Pairing of 35 active neutrons in orbits of a spherical Nilsson potential: quasi-spin bounds

Above a frozen core, the model keeps seven levels (2s1/2, 1d3/2, 0h11/2, 1f7/2, 0h9/2, 2p3/2, 0i13/2) at ε = 0, 0.4, 1.5, 5.5, 6.8, 8.1, 8.2 MeV, with room for 1, 2, 6, 4, 5, 2, 7 time-reversed pairs. Of the 35 neutrons, one in 0i13/2 stays unpaired (seniority 1), and its fixed energy 8.2 is left out. With p_j pairs in level j, and S₊ = Σ S_j₊ creating a pair in any state,
H = 0.8 p₂ + 3 p₃ + 11 p₄ + 13.6 p₅ + 16.2 p₆ + 16.4 p₇ − G S₊S₋, G = 1.5 MeV.
Bound the lowest energy E in this sector.

Bounds are rounded outwards (lower ones down, upper ones up), and the terms that go into them to the safe side. Gaps come from the printed numbers, unless stated otherwise.

Blocking leaves Ω = 1, 2, 6, 4, 5, 2, 6 places for 17 pairs. The levels are quasi-spins 1/2, 1, 3, 2, 5/2, 1, 3, with S_j₊S_j₋ = p_j(Ω_j − p_j + 1). The Fermi sea p = (1, 2, 6, 4, 4, 0, 0) gives E ≤ 118 − 1.5·(1·1 + 2·1 + 6·1 + 4·1 + 4·2) = 86.5. The total quasi-spin is ≤ 13, so its Casimir gives S₊S₋ ≤ 17·10 = 170 and E ≥ 118 − 1.5·170 = −137. The state φ that attains 170 fills each level to 17/26, and has energy (17/26)·262.4 − 255 ≤ −83.4.

Cauchy–Schwarz. Here the hole ordering S₊S₋ = S₋S₊ + 8 does better. With weights w = 0.05, 0.09, 0.2, 0.14, 0.2, 0.1, 0.22 of sum 1, S₋S₊ ≤ Σ S_j₋S_j₊/w_j, so H ≥ Σ f_j(p_j) − 12 with convex f_j:
f₁ = −(1.5/0.05)(p + 1)(1 − p), increments 30.0
f₂ = 0.8 p − (1.5/0.09)(p + 1)(2 − p), increments 0.8, 34.1
f₃ = 3 p − (1.5/0.2)(p + 1)(6 − p), increments −27.0, −12.0, 3.0, 18.0, 33.0, 48.0
f₄ = 11 p − (1.5/0.14)(p + 1)(4 − p), increments −10.4, 11.0, 32.4, 53.9
f₅ = 13.6 p − (1.5/0.2)(p + 1)(5 − p), increments −8.9, 6.1, 21.1, 36.1, 51.1
f₆ = 16.2 p − (1.5/0.1)(p + 1)(2 − p), increments 16.2, 46.2
f₇ = 16.4 p − (1.5/0.22)(p + 1)(6 − p), increments −10.9, 2.8, 16.4, 30.0, 43.7, 57.3
The 17 smallest increments end at 32.4 (next: 33.0) and give p = (1, 1, 4, 3, 3, 1, 4), so E ≥ 0 − 32.54 − 63 − 9.86 − 19.2 − 13.8 − 2.59 − 12 ≥ −153.0.

Schur complement. The state φ draws 17 of 26 places without replacement, so its energy variance is (17·9/25)·[3602.72/26 − (262.4/26)²] ≤ 224.68. Orthogonal to φ the quasi-spin is ≤ 12, so S₊S₋ ≤ 16·9 and H ≥ 118 − 1.5·144 = −98. With φ's energy rounded down, the lower root of (−83.44 − E)(−98 − E) = 224.68 gives E ≥ −107.4.

Two-level pieces. Write H as a sum of six pieces, each with one step of the spectrum and a share of G, so that E is at least the sum of their minima. With q pairs above level k, a piece is tridiagonal in q, for two quasi-spins that Perron–Frobenius makes maximal.
k | piece | quasi-spins | q | lowest ≥
1 | 0.8 q − 0.015 S₊S₋ | 1/2, 25/2 | 16 to 17 | 10.34
2 | 2.2 q − 0.12 S₊S₋ | 3/2, 23/2 | 14 to 17 | 11.91
3 | 8 q − 0.795 S₊S₋ | 9/2, 17/2 | 8 to 17 | −50.32
4 | 2.6 q − 0.285 S₊S₋ | 13/2, 13/2 | 4 to 13 | −27.75
5 | 2.6 q − 0.27 S₊S₋ | 9, 4 | 0 to 8 | −33.61
6 | 0.2 q − 0.015 S₊S₋ | 10, 3 | 0 to 6 | −1.89
Piece 1 has diagonal (10.385, 11.305) and off-diagonal −0.015·(√153). Shifted by −10.34, its pivots are 0.0450, 0.20 > 0.
Piece 2 has diagonal (13.64, 16.32, 19.48, 23.12) and off-diagonal −0.12·(√405, √512, √357). Shifted by −11.91, its pivots are 1.73, 1.04, 0.473, 0.35 > 0.
Piece 6 has diagonal (−1.02, −1.09, −1.1, −1.05, −0.94, −0.77, −0.54) and off-diagonal −0.015·(√408, √800, √1080, √1176, √1040, √648). Shifted by 1.89, its pivots are 0.870, 0.694, 0.531, 0.382, 0.258, 0.212, 0.66 > 0.
Summing all six, E ≥ −91.32.

Barta. No off-diagonal element of H is positive, so E is at least the least local energy Hψ/ψ of any ψ > 0. With the amplitude Π x_j^p_j on each placement of the 17 pairs, Hψ/ψ = Σ 2ε_j p_j − G[17 + (Σ p_j/x_j)(Σ (Ω_j − p_j) x_j)]. For x = 1, 0.988, 0.948, 0.787, 0.731, 0.679, 0.676, the five lowest of the 1,641 fillings p and the highest are
(0, 0, 0, 4, 5, 2, 6): 242.8 − 1.5·(17 + 23.7438·8.664) ≥ −91.28
(1, 2, 0, 1, 5, 2, 6): 211.4 − 1.5·(17 + 22.9562·8.049) ≥ −91.27
(1, 0, 0, 3, 5, 2, 6): 231.8 − 1.5·(17 + 23.4732·8.451) ≥ −91.26
(1, 1, 0, 2, 5, 2, 6): 221.6 − 1.5·(17 + 23.2147·8.25) ≥ −91.19
(1, 2, 6, 0, 0, 2, 6): 150.4 − 1.5·(17 + 21.1747·6.803) ≥ −91.18
(0, 0, 5, 4, 5, 0, 3): 176.2 − 1.5·(17 + 21.6347·7.31) ≥ −86.53
So E ≥ −91.28.

The projected BCS state (S₁₊ + 0.98 S₂₊ + 0.93 S₃₊ + 0.76 S₄₊ + 0.71 S₅₊ + 0.66 S₆₊ + 0.66 S₇₊)¹⁷|blocked⟩/17! has a squared norm of about 733, the t¹⁷ coefficient of (1 + t) (1 + 0.9604 t)² (1 + 0.8649 t)⁶ (1 + 0.5776 t)⁴ (1 + 0.5041 t)⁵ (1 + 0.4356 t)² (1 + 0.4356 t)⁶. It has ⟨p⟩ ≈ 0.765, 1.51, 4.42, 2.59, 3.08, 1.16, 3.47 and, from unrounded values, Σ 2ε_j⟨p_j⟩ ≤ 160.5199 and ⟨S₊S₋⟩ ≥ 166.36717, so E ≤ 160.5199 − 1.5·166.36717 ≤ −89.030. Barta's least and greatest local energies Hψ/ψ for a converged ψ > 0 (1,641 components, 70 ms) give −89.033 ≤ E ≤ −89.032, with ⟨p⟩ ≈ 0.764, 1.51, 4.42, 2.59, 3.08, 1.16, 3.47. That upper bound is a gain of 175.532 MeV on the sea, of which this projected state misses 0.0011%.

The column G = 1.5 gives the gap from each lower bound above to −89.032, as a share of that gain. The other two use their own gains, and retuned, unrounded bounds.
method | G = 0.375 | G = 1.5 | G = 6 | time
Casimir | 157% | 27% | 6.2% | <1 ms
Cauchy–Schwarz | 54% | 36% | 32% | 0.1 s
Schur | 134% | 10% | 0.085% | <1 ms
two-level pieces | 23% | 1.3% | 0.072% | 0.2 s
Barta | 17% | 1.3% | 0.073% | 50 ms